Closing an energy window from both sides: 7 electrons in 6 orbitals of the radical [CH]=C=C=O with its C2–C3 bond stretched to 2.50 Å

The radical C₃HO (SMILES [CH]=C=C=O, with its heavy atoms numbered from the left), with its C2–C3 bond stretched from 1.30 to 2.50 Å. It lies in the xy plane. Bond lengths in Å: C3–O 1.17. We keep 7 electrons in 6 localized ROHF/cc-pVDZ orbitals of the doublet, and freeze the other 20. Filled in the mean field: 1 = sp(C3), 2 = π(C3–O), 3 = πz(C3–O). Half filled: 4 = sp(C2). Empty: 5 = πz*(C3–O), 6 = π*(C3–O).

H = Σ h_pq E_pq + ½ Σ (pq|rs)(E_pq E_rs − δ_qr E_ps), where E_pq = a_p†a_q + b_p†b_q, and a and b annihilate up and down electrons. Our bounds are for this finite model, defined by these rounded integrals, with h_pq = h_qp, (pq|rs) = (qp|rs) = (rs|pq) and all others zero. Repulsion integrals under 3 were replaced by their mean field. All energies are in millihartree.
h11 = −2960, h22 = −3305, h33 = −3305, h44 = −1887, h55 = −2842, h66 = −2842, h12 = −4, h14 = 179, h16 = −11, h24 = 16, h26 = 101, h35 = 101, h46 = −28
(11|11) = 627, (11|22) = 359, (11|33) = 359, (11|44) = 315, (11|55) = 508, (11|66) = 508, (22|22) = 643, (22|33) = 588, (22|44) = 186, (22|55) = 482, (22|66) = 515, (33|33) = 643, (33|44) = 186, (33|55) = 515, (33|66) = 482, (44|44) = 618, (44|55) = 237, (44|66) = 238, (55|55) = 570, (55|66) = 522, (66|66) = 570
(12|12) = 16, (13|13) = 16, (14|14) = 34, (15|15) = 76, (16|16) = 76, (23|23) = 28, (25|25) = 13, (26|26) = 135, (35|35) = 135, (36|36) = 13, (45|45) = 5, (46|46) = 6, (56|56) = 24
(11|14) = −69, (11|16) = 4, (11|26) = 101, (11|35) = 101, (11|46) = 3, (22|14) = −46, (22|24) = −7, (22|26) = −115, (22|35) = −98, (22|46) = 7, (33|14) = −46, (33|24) = −6, (33|26) = −98, (33|35) = −115, (33|46) = 6, (44|12) = 3, (44|14) = 67, (44|16) = 5, (44|24) = 3, (44|26) = 33, (44|35) = 33, (44|46) = −15, (55|14) = −68, (55|16) = 3, (55|26) = 18, (55|35) = 27, (55|46) = 5, (66|14) = −68, (66|16) = 4, (66|24) = −3, (66|26) = 27, (66|35) = 18, (66|46) = 6
(12|16) = 33, (12|24) = −4, (12|46) = −9, (13|15) = 33, (13|34) = −4, (13|45) = −8, (14|16) = 3, (14|26) = −15, (14|35) = −15, (14|46) = −4, (15|34) = −8, (15|45) = −19, (16|24) = −8, (16|46) = −19, (23|25) = −8, (23|36) = −8, (23|56) = 16, (24|26) = 4, (24|35) = 3, (25|36) = 13, (25|56) = 5, (26|35) = 109, (36|56) = 5

We want a narrow window on the energy E of the lowest doublet. Is the lower bound or the trial state more at fault? The variational 2-RDM (two-electron reduced density matrix) lower bound, or bootstrap, is a semidefinite program. Its unknowns are the one- and two-body moments (expectation values), and it minimizes ⟨H⟩ under conditions that the true state meets. The moments that it finds, the minimizer, need not be those of any state. They can be taken real, and averaged over spin rotations and the changes of orbitals' signs that leave H unchanged. For an open shell, averaging over rotations makes the program smaller but the bound weaker. We start with the sum rules ⟨N⟩ = 7, ⟨E_pq N⟩ = 7⟨E_pq⟩ and ⟨S²⟩ = ¾, and with ⟨O†O⟩ ≥ 0 for every O that removes two electrons (the P condition), adds two (Q) or moves one (G). At each step we try further conditions, going on to larger ones, up to a limit, if none gains much. We shortlist them by their results, and from that list keep the cheapest that gains at least nine tenths as much as the best. We then try some larger trial states, and take the smallest that would gain more than that condition did. As if full CI were out of reach, we allow at most 178 coefficients.

For orbital 1, say, α1 = a1†a1, β1 = b1†b1, α1′ = 1 − α1, n1 = E11, m1 = 2 − n1, q1 = n1 − 1, S1 is its spin, and z1, s1 and d1 project on zero, single and double occupation. A configuration lists the number of electrons in each orbital. The upper bound comes from a cheap configuration-interaction (CI) trial state, here CI in the configurations 222100, 211111, 220120, 202102 and 022120, at −12729.138. Its main configurations, with their weights rounded down, are 222100 95.9%, 211111 1.5%, 202102 0.98%, 220120 0.96%, 022120 0.53%. We start from the minimizer's likeliest configuration, and add others, now and later, in order of their gains in perturbation theory. Numbers are computed in floating point unless they are called proved. Proved bounds are rounded outwards. Unproved energies and gains can be off by 1 in their last digit, as we round them so that they add up. Working uses the printed numbers, an expectation value given without working uses the unrounded moments, and a 0 may be a small number rounded.

Step 1. P, Q and G give −12757.342, which leaves a gap of 28.204. We show a few of the moments, rounded, in units of 10⁻⁴. We mostly pick ones that differ a lot from the trial state's, or that a test below depends on.
moment | meaning | trial state | minimizer
n6 | electrons in π*(C3–O) | 355 | 893
z1 | sp(C3) empty | 54 | 221
m1m2 | holes in sp(C3) times holes in π(C3–O) | 0 | 512
m1n6 | holes in sp(C3) times electrons in π*(C3–O) | 0 | 856
S1·S4 | spin correlation of sp(C3) and sp(C2) | 0 | −144
E21² | a pair from sp(C3) to π(C3–O) | 0 | 247
E61² | a pair from sp(C3) to π*(C3–O) | 0 | −2013
Against the trial state, the minimizer changes the terms of H that move no electrons by +39.70. Among the others, it saves most on moving a pair from sp(C3) to π*(C3–O) (−15.30), then two electrons from π(C3–O) and πz(C3–O) to πz*(C3–O) and π*(C3–O) (−13.10), then an electron from πz(C3–O) to πz*(C3–O) (−7.96).

Erdahl's T1 condition is ⟨O†O + OO†⟩ ≥ 0 for any sum O of products of three annihilators. The three-body terms cancel. T2 is like T1, but for products of a creator followed by two annihilators. The negative eigenvalues of the whole T1 matrix, over spin orbitals, add up to −3250 in those units, with most weight on products of the orbitals 156 (13%), 145 (6%), 144 (6%) and 266 (6%). Those of T2 add up to −18767, led by 2†15 (4%), 3†16 (4%), 1†23 (3%) and 1†14 (3%).

To find the numbered tests, we scan thousands of simple inequalities at the minimizer, and pick a few that it breaks, favouring short ones with a large estimated gain.

(1) W = 2 S1·S4 + S1·S3 vanishes unless sp(C3) has an unpaired electron. If only orbital 4 has one too, W ≥ −3/2, and if only 3 has, W ≥ −¾. If both have, W is ¾ in the quartet and −¾ ± ½√3 in the doublets. So, rounding down, W ≥ −(13/8) s1.
⟨(13/8) s1 + 2 S1·S4 + S1·S3⟩ = (13/8)(75) + 2(−144) + (−48) ≈ −214, which is impossible. The trial state gives 0.

(2) An orbital that is empty or doubly occupied acts as a spin ½ (Anderson's pseudospin), which adding a pair flips. W = ¼[(n1 − 1)(n2 − 1) + (E12² + E21²)] is a product of the pseudospins of sp(C3) and π(C3–O). It is ¼ or −¾ if neither is singly occupied, and otherwise 0. So W ≤ ¼(1 − s2).
⟨¼(1 − s2) − W⟩ = ⟨¼ m1 + ½ z2 − ¼ m1m2 − ½ E21²⟩ = ¼(517) + ½(159) − ¼(512) − ½(247) ≈ −43, which is impossible. The trial state gives 76.

T2′ extends T2 by letting each of its two squares add its own single annihilators, on any of the same orbitals, to O. Braces limit O to some orbitals. Three sets in braces give the orbitals for each of O's three factors. We can ask that a few orbitals have a positive reduced density matrix, with only the electron numbers and spins that the other orbitals can complete. Its higher moments are new unknowns, shared with any other condition on those orbitals.
A condition's cost is its number of Lagrange multipliers: one for an equation or inequality, and r(r + 1)/2 for each spin block with r rows, which makes 2034 for P, Q and G. Its least eigenvalue is that of its matrix at the current minimizer, in the moments' units, with a row for each distinct product of operators. Its gain is the rise in the bound when we add it and solve again. A density matrix has a row for each allowed state. Higher moments are chosen to make the least eigenvalue as large as possible, even where kept conditions share them.
To search for good orbitals for a type of condition, we estimate the gains of many choices, solve with up to three of the most promising, and list the best. Other candidates may just take the orbitals of a numbered test. In all we solve with 12 conditions, and list 8.
condition | cost | least eigenvalue | gain
(1) alone | 1 | – | 0.344
density matrix of {1,2} | 15 | −22 | 0.205
(2) for every choice of orbitals | 30 | – | 0.728
T2 on {2,3,6}†{1}{5,6} | 99 | −84 | 1.057
(1) for every choice of orbitals | 120 | – | 0.362
density matrices of {1,2,3}, {1,2,4} and {1,3,5} | 312 | −11 | 3.245
T2′ on {1,4,6}†{1}{2,4,6} | 396 | −101 | 1.485
T2 on {1,2,3} | 423 | −103 | 1.022
We keep the density matrices of {1,2,3}, {1,2,4} and {1,3,5}, and the gap falls to 24.959.

We can also lower the upper bound. The trial state has 9 coefficients, one for each spin-adapted configuration, and we try some with more.
trial state | coefficients | fall in energy
the same CI with 022102 and 201112 added | 12 | 8.065
the same CI with 022102, 201112, 210121 and 212101 added | 16 | 11.884
the same CI with 022102, 201112, 210121, 212101, 221110, 200122, 122020 and 121210 added | 22 | 13.745
CISD (up to two electrons moved from 222100) | 87 | 10.606
We move to the same CI with 022102 and 201112 added, at −12737.203, and the gap falls to 16.894.

Step 2.
moment | meaning | trial state | minimizer
d5 | πz*(C3–O) doubly occupied | 141 | 302
m1 | holes in sp(C3) | 199 | 444
n5 | electrons in πz*(C3–O) | 478 | 831
m1n5 | holes in sp(C3) times electrons in πz*(C3–O) | 200 | 637
E62E53 | electrons from π(C3–O) to π*(C3–O) and from πz(C3–O) to πz*(C3–O) | −2555 | −2956

The negative eigenvalues of T1 add up to −2141, led by 156 (17%), 145 (7%), 345 (6%) and 144 (5%). Those of T2 add up to −10495, led by 1†26 (4%), 2†15 (3%), 1†15 (3%) and 1†14 (3%).

(3) W = S3·S5 − S4·S5 vanishes unless πz*(C3–O) has an unpaired electron. If only orbital 3 has one too, W ≥ −¾, and if only 4 has, W ≥ −¼. If both have, W is 0 in the quartet and ±½√3 in the doublets. So, rounding down, W ≥ −⅞ s5.
⟨⅞ s5 + S3·S5 − S4·S5⟩ = ⅞(226) + (−159) − 93 ≈ −54, which is impossible. The trial state gives 32. Mixing in 54/86 ≈ 63% of the trial state would repair it, so alone it can close at most that much of the gap.

(4) This tests the amplitude for moving two electrons from π(C3–O) and πz(C3–O) to πz*(C3–O) and π*(C3–O) with the T1 operators u = a1a5b6, v = a1b5a6 and w = a1b2a3, writing (u,v) for ⟨u†v + vu†⟩.
(u,u) = ⟨α1α5β6 + α1′α5′β6′⟩ = ⟨½ m1 − ¼ m1n5 − ¼ m1n6 + ¼ n5n6 + ⅓ S1·S5 − ⅓ S1·S6 − ⅓ S5·S6⟩ = ½(444) − ¼(637) − ¼(598) + ¼(481) + ⅓(2) − ⅓(20) − ⅓(−46) ≈ 43
(v,v) = ⟨α1β5α6 + α1′β5′α6′⟩ = ⟨½ m1 − ¼ m1n5 − ¼ m1n6 + ¼ n5n6 − ⅓ S1·S5 + ⅓ S1·S6 − ⅓ S5·S6⟩ = ½(444) − ¼(637) − ¼(598) + ¼(481) − ⅓(2) + ⅓(20) − ⅓(−46) ≈ 55
(w,w) = ⟨α1β2α3 + α1′β2′α3′⟩ = ⟨1 − ½ m1 − ½ m2 − ½ m3 + ¼ m1m2 + ¼ m1m3 + ¼ m2m3 − ⅓ S1·S2 + ⅓ S1·S3 − ⅓ S2·S3⟩ = 10000 − ½(444) − ½(609) − ½(606) + ¼(293) + ¼(259) + ¼(284) − ⅓(−16) + ⅓(−28) − ⅓(−69) = 9398.5
(u,v) = ⟨−a5†b6†b5a6⟩ = ⟨⅔ S5·S6⟩ = ⅔(−46) ≈ −31
(u,w) = ⟨−a5†b6†b2a3⟩ = ⟨−⅙ E52E63 − ⅓ E62E53⟩ = −⅙(738) − ⅓(−2956) ≈ 862
(v,w) = ⟨a6†b5†b2a3⟩ = ⟨⅓ E52E63 + ⅙ E62E53⟩ = ⅓(738) + ⅙(−2956) ≈ −247
For O = 11u + 2v − w, (O,O) = 121(43) + 4(55) + 9398.5 + 44(−31) − 22(862) − 4(−247) = −4518.5, which is impossible. The trial state gives 1514. So alone it can close at most 4518.5/6032.5 ≈ 75% of the gap.

Doublet or quartet limits O to that spin.
We solve with 15 conditions, and list 9.
condition | cost | least eigenvalue | gain
(4) alone | 1 | – | 0.172
(3) alone | 1 | – | 0.044
(4) with any coefficients | 6 | −37 | 0.181
T2 on {4,6} | 39 | −20 | 0.034
density matrix of {3,4,5} | 104 | −5.8 | 0.101
density matrix of {1,4,5} | 104 | −9.3 | 0.845
T2′ on {1,4,6}†{1}{2,4,6} | 396 | −68 | 0.594
density matrices of {1,2,6}, {1,4,5}, {1,4,6} and {2,4,6} | 416 | −9.3 | 2.515
doublet T1 on {1,4}{1,2,4,6}{3,4,5,6} | 780 | −92 | 2.624
We keep the density matrices of {1,2,6}, {1,4,5}, {1,4,6} and {2,4,6}, and the gap falls to 14.379.

trial state | coefficients | fall in energy
the same CI with 210121, 221110, 212101 and 122020 added | 19 | 5.082
the same CI with 210121, 221110, 212101, 122020, 122002, 200122, 112201 and 121210 added | 25 | 6.552
CI with at most one singly occupied orbital | 60 | −19.994
CISDT (up to three electrons moved from 222100) | 172 | 7.678
We move to the same CI with 210121, 221110, 212101 and 122020 added, at −12742.285, and the gap falls to 9.297.

Step 3.
moment | meaning | trial state | minimizer
m1 | holes in sp(C3) | 199 | 349
m1n5 | holes in sp(C3) times electrons in πz*(C3–O) | 213 | 481
m1n6 | holes in sp(C3) times electrons in π*(C3–O) | 185 | 486
m3n5 | holes in πz(C3–O) times electrons in πz*(C3–O) | 746 | 985
E53² | a pair from πz(C3–O) to πz*(C3–O) | −2066 | −2494
Against the trial state, the minimizer changes the terms of H that move no electrons by +14.78. Among the others, it saves most on moving a pair from πz(C3–O) to πz*(C3–O) (−5.78), then a pair from π(C3–O) to π*(C3–O) (−5.71), then a pair from sp(C3) to π*(C3–O) (−2.58).

The negative eigenvalues of T1 add up to −1006, led by 156 (13%), 356 (5%), 355 (5%) and 256 (5%). Those of T2 add up to −6228, led by 3†16 (3%), 2†15 (3%), 5†35 (3%) and 3†35 (3%).

(5) This tests the amplitude for moving two electrons from sp(C3) and πz(C3–O) to sp(C2) and πz*(C3–O) with the T1 operators u = b1a3a5, v = a1a4b4 and w = a4a5b5.
(u,u) = ⟨β1α3α5 + β1′α3′α5′⟩ = ⟨½ n5 + ¼ m1m3 − ¼ m1n5 − ¼ m3n5 − ⅓ S1·S3 − ⅓ S1·S5 + ⅓ S3·S5⟩ = ½(767) + ¼(167) − ¼(481) − ¼(985) − ⅓(−16) − ⅓(2) + ⅓(−147) ≈ 14.4
(v,v) = ⟨α1α4β4 + α1′α4′β4′⟩ = ⟨½ + ½ q4 − ½ s4 − ½ m1q4⟩ = 5000 + ½(4) − ½(9948) − ½(19) = 18.5
(w,w) = ⟨α4α5β5 + α4′α5′β5′⟩ = ⟨½ − ½ q4 − ½ n5 + d5 + ½ q4n5⟩ = 5000 − ½(4) − ½(767) + 278 + ½(11) = 4898
(u,v) = 0
(u,w) = ⟨a4†b5†b1a3⟩ = ⟨⅙ E41E53 + ⅓ E51E43⟩ = ⅙(300) + ⅓(681) = 277
(v,w) = ⟨−a5†b5†b4a1⟩ = ⟨−½ E51E54⟩ = −½(366) = −183
For O = 13u − 7v − w, (O,O) = 169(14.4) + 49(18.5) + 4898 − 182(0) − 26(277) + 14(−183) ≈ −1526, which is impossible. The trial state gives 4336. So alone it can close at most 1526/5862 ≈ 26% of the gap.

We solve with 15 conditions, and list 9.
condition | cost | least eigenvalue | gain
(5) alone | 1 | – | 0.045
doublet T1 on {1,4}{2,6}{3,5} | 136 | −38 | 0.704
T2′ on {3,5}†{2,6}{3,5} | 336 | −25 | 0.345
density matrices of {1,2,5}, {2,3,5}, {2,3,6} and {3,4,6} | 416 | −4.3 | 0.343
doublet T1 on {1,4}{1,2,4,6}{3,4,5,6} | 780 | −47 | 0.930
T2 on {2,3,4,5}†{5,6}{2,3,6} | 1200 | −38 | 0.582
density matrices of {1,2,4,6} and {2,3,5,6} | 1692 | −1.9 | 3.347
T2 on {2,3,5}†{3,5,6}{2,3,4,5,6} | 2394 | −74 | 0.652
all of T1 | 2695 | −83 | 2.604
We keep the density matrices of {1,2,4,6} and {2,3,5,6}, and the gap falls to 5.950.

trial state | coefficients | fall in energy
the same CI with 122002 and 012121 added | 22 | 1.028
the same CI with 122002, 012121, 021112 and 112201 added | 26 | 1.792
CI with a fixed number of electrons in each group of orbitals (3 in {1,4}, 2 in {2,6}, 2 in {3,5}) | 34 | −9.203
CISDT (up to three electrons moved from 222100) | 172 | 2.596
The condition gained more, so the trial state stays.

Step 4.
moment | meaning | trial state | minimizer
m1 | holes in sp(C3) | 199 | 317
m3q4 | holes in πz(C3–O) times excess electrons in sp(C2) | 0 | 34
S4·S5 | spin correlation of sp(C2) and πz*(C3–O) | 1 | 49
E61² | a pair from sp(C3) to π*(C3–O) | −1318 | −1591
E13E54 | electrons from πz(C3–O) to sp(C3) and from sp(C2) to πz*(C3–O) | 0 | 173

The negative eigenvalues of T1 add up to −415, led by 156 (21%), 344 (10%), 345 (9%) and 356 (7%). Those of T2 add up to −1926, led by 5†35 (4%), 3†35 (4%), 1†35 (4%) and 1†15 (4%).

(6) This tests the amplitude for moving two electrons from πz(C3–O) and sp(C2) to sp(C3) and πz*(C3–O) with the T1 operators u = a3a4b4, v = a1b4a5 and w = a1a4b5.
(u,u) = ⟨α3α4β4 + α3′α4′β4′⟩ = ⟨½ + ½ q4 − ½ s4 − ½ m3q4⟩ = 16
(v,v) = ⟨α1β4α5 + α1′β4′α5′⟩ = ⟨¼ m1 + ¼ n5 − ¼ m1q4 − ¼ m1n5 + ¼ q4n5 − ⅓ S1·S4 + ⅓ S1·S5 − ⅓ S4·S5⟩ = 153
(w,w) = ⟨α1α4β5 + α1′α4′β5′⟩ = ⟨¼ m1 + ¼ n5 − ¼ m1q4 − ¼ m1n5 + ¼ q4n5 + ⅓ S1·S4 − ⅓ S1·S5 − ⅓ S4·S5⟩ = 146
(u,v) = ⟨−a1†a5†a4a3⟩ = ⟨−⅙ E13E54 + ⅙ E53E14⟩ = −55
(u,w) = ⟨a1†b5†b4a3⟩ = ⟨⅓ E13E54 + ⅙ E53E14⟩ = 32
(v,w) = ⟨−a4†b5†b4a5⟩ = ⟨⅔ S4·S5⟩ = 33
For O = 5u + 2v − w, (O,O) = 25(16) + 4(153) + 146 + 20(−55) − 10(32) − 4(33) = −394, which is impossible. The trial state gives 725.

We solve with 15 conditions, and list 9. From a long list like this one we also drop some at random, but never the best of all.
condition | cost | least eigenvalue | gain
T1 on {4}{1,3}{4,5} | 24 | −16 | 0.082
doublet T1 on {3,5}{1,3,4,6}{1,4,5,6} | 528 | −31 | 0.262
density matrix of {1,3,4,5} | 846 | −1.3 | 0.876
T2 on {1,3,5}†{1,3,4}{1,4,5} | 1074 | −38 | 0.378
T2′ on {1,3,5}†{1,3,4}{3,4,5} | 1446 | −40 | 0.385
all of T1 | 2695 | −43 | 0.667
T2 on {1,3,4,5,6} | 9150 | −50 | 0.630
T2′ on {1,3,4,5,6} | 10455 | −61 | 0.725
T2 on {1,2,3,4,5,6}†{1,2,4}{1,3,4,5,6} | 14874 | −45 | 0.677
We keep the density matrix of {1,3,4,5}, and the gap falls to 5.074.

trial state | coefficients | fall in energy
the same CI with 122002 and 012121 added | 22 | 1.028
the same CI with 122002, 012121, 021112 and 112201 added | 26 | 1.792
the same CI with 122002, 012121, 021112, 112201, 121210, 002122, 020122 and 200122 added | 31 | 2.834
CISDT (up to three electrons moved from 222100) | 172 | 2.596
We move to the same CI with 122002 and 012121 added, at −12743.313, and the gap falls to 4.046.

Step 5.
moment | meaning | trial state | minimizer
m1 | holes in sp(C3) | 227 | 307
n6 | electrons in π*(C3–O) | 609 | 685
m1n6 | holes in sp(C3) times electrons in π*(C3–O) | 216 | 325
E53² | a pair from πz(C3–O) to πz*(C3–O) | −2053 | −2179
E61² | a pair from sp(C3) to π*(C3–O) | −1365 | −1568
Against the trial state, the minimizer changes the terms of H that move no electrons by +6.92. Among the others, it saves most on moving a pair from πz(C3–O) to πz*(C3–O) (−1.71), then a pair from sp(C3) to π*(C3–O) (−1.55), then a pair from π(C3–O) to π*(C3–O) (−1.34).

The negative eigenvalues of T1 add up to −197, led by 256 (21%), 156 (16%), 356 (11%) and 345 (7%). Those of T2 add up to −1145, led by 5†56 (4%), 5†35 (4%), 3†26 (4%) and 5†25 (3%).

We solve with 6 conditions, and list 5.
condition | cost | least eigenvalue | gain
density matrices of {1,2,5}, {1,3,6}, {1,5,6} and {2,3,4} | 416 | 0.03 | 0.174
density matrix of {1,3,5,6} | 846 | −0.19 | 0.338
doublet T1 | 2485 | −29 | 0.105
T2′ on {1,3,4,5,6} | 10455 | −16 | 0.012
all of T2′ | 30201 | −64 | 1.264
The last addition has cut the gain of T2′ on {1,3,4,5,6} from 0.725 to 0.012. We keep all of T2′, and the gap falls to 2.782.

trial state | coefficients | fall in energy
the same CI with 021112 and 121210 added | 26 | 0.758
the same CI with 021112, 121210, 112201 and 002122 added | 29 | 1.307
the same CI with 021112, 121210, 112201, 002122, 020122, 200122, 220102 and 202120 added | 33 | 2.020
CISDT (up to three electrons moved from 222100) | 172 | 1.568
We move to the same CI with 021112, 121210, 112201 and 002122 added, at −12744.620, and the gap falls to 1.475.

We stop here, as the conditions have grown too costly.

These five additions cost 33467. Leaving out each addition in turn would lose 0.000, 0.000, 0.132, 0.030 and 1.264. So the density matrices of {1,2,6}, {1,4,5}, {1,4,6} and {2,4,6}, for one, could now be dropped. For comparison, with the last trial state, P, Q and G would leave 4.665 with all of T1 at a cost of 2695, or 1.644 with all of T2′ at a cost of 30201.

For the member of the multiplet with Sz = S, which S₊ annihilates, instead of the average over rotations, P, Q and G alone would cost 5772 and leave an energy gap of 8.834.

For the conditions that we kept, the Lagrange multipliers write H as a constant plus terms with nonnegative expectation values (a sum-of-squares certificate, too long to print). Rounding them and the trial state, checking in exact arithmetic and rounding the result outwards proves −12746.096 ≤ E ≤ −12744.619.
Evaluating the certificate in the trial state shows where the remaining gap is, rounded so as to add up: 0.093 in Q, 0.008 in the density matrices of {1,2,6}, {1,4,5}, {1,4,6} and {2,4,6}, 0.231 in the density matrices of {1,2,4,6} and {2,3,5,6}, 0.043 in the density matrix of {1,3,4,5} and 1.100 in all of T2′. The other conditions have under 0.001 each. Full CI, which is affordable here, gives −12745.799, so 1.179 of the gap is the trial state's own error.